Stability against breakup of charges (−1, −1, −1, +3) of masses (10, 2, 2, 1)

Four point charges move in continuous three-dimensional space, with H = Σ pᵢ²/2mᵢ + Σᵢ<ⱼ qᵢqⱼ/rᵢⱼ and ħ = 1. Particles 1 to 4 have charges −1, −1, −1, +3 and masses 10, 2, 2, 1. E is the bottom of the spectrum, at zero total momentum, with identical particles symmetric in space. Labels such as 14 name groups of particles. Is there a bound state, and by how much?

All bounds are rounded outwards (lower ones down, upper ones up). Percentages come from the printed numbers and, except the first trial function's, are rounded down.

By the HVZ theorem the continuum starts at the lowest breakup into two fragments. A trial energy proves binding only against lower bounds on those. A fragment with no attraction counts as 0, and a pair with attraction −g/r and ν = 1/mᵢ + 1/mⱼ has −g²/(2ν). Triples are bounded below by a verified local energy (Barta) or by their pairs. Upper bounds come from Gaussians or from their own breakups. Rounded outwards:
14: g = 3, ν = 1.1, energy [−4.0910, −4.0909]
24, 34: g = 3, ν = 1.5, energy −3
124, 134: [−6.3841, −6.3745], at least 55% below its pair 14
234: [−5.1720, −5.1595], at least 71% below its pair 24

The breakups, up to symmetry, are:
fragments | their charges | energy
124 + 3 | +1, −1 | [−6.3841, −6.3745]
234 + 1 | +1, −1 | [−5.1720, −5.1595]
14 + 23 | +2, −2 | [−4.0910, −4.0909]
12 + 34 | −2, +2 | −3
123 + 4 | −3, +3 | 0
The lowest is 124 + 3. If the lowest breakup has oppositely charged fragments, their 1/r tail binds them. Here every breakup is of that type. So the system is bound whatever a trial function gives.

A first trial function is exp(−Σ aᵢⱼrᵢⱼ²), with a₁₄ = 1.9, a₂₄ = a₃₄ = 0.47 and the rest zero. Its kinetic energy is (3/2)Σaν ≈ (3/2)(1.9 × 1.1 + 2 × 0.47 × 1.5) ≈ 5.25. Each ⟨1/r⟩ is √(8/(πΩ)), where Ω is the pair's resistance in a network of conductances aᵢⱼ: Ω₁₂ = Ω₁₃ = 2.654, Ω₁₄ = 0.5263, Ω₂₃ = 4.255, Ω₂₄ = Ω₃₄ = 2.128. The potential energy is 2 × 0.9795 − 3 × 2.200 + 0.7736 − 6 × 1.094 ≈ −10.43. The total, about −5.18, is 19% short of −6.3841.

Sums of such Gaussians, symmetrized and with every aᵢⱼ locally optimized as a random search adds terms, under a growing cap on their widths, give in ball arithmetic the upper bounds U. Margins are relative, and rounded down.
Gaussians | U | margin below −6.3841 | below −6.3745 (no proof) | seconds
1 | −6.35 | −0.535% | −0.385% | 0.03
3 | −7.20 | 12.7% | 12.9% | 0.1
8 | −7.39 | 15.7% | 15.9% | 0.3
20 | −7.4463 | 16.6% | 16.8% | 1.4
60 | −7.4536 | 16.7% | 16.9% | 3.8
200 | −7.4540 | 16.7% | 16.9% | 15

U first passes −6.3841 with three Gaussians. The system is bound, by at least 1.06. A separate splitting of H into triples gives E ≥ −7.755, so the binding energy is at most 1.39.

In the last trial state (⟨1/r⟩ is rounded so as to raise the energy, and ⟨r⟩ is uncertified):
pairs | qᵢqⱼ | ⟨1/r⟩ | ⟨r⟩ | ⟨r⟩ of the pair alone
12, 13 | +1 | 1.5209 | 0.874 | –
14 | −3 | 2.8164 | 0.525 | 0.550
23 | +1 | 1.1249 | 1.16 | –
24, 34 | −3 | 1.7709 | 0.850 | 0.750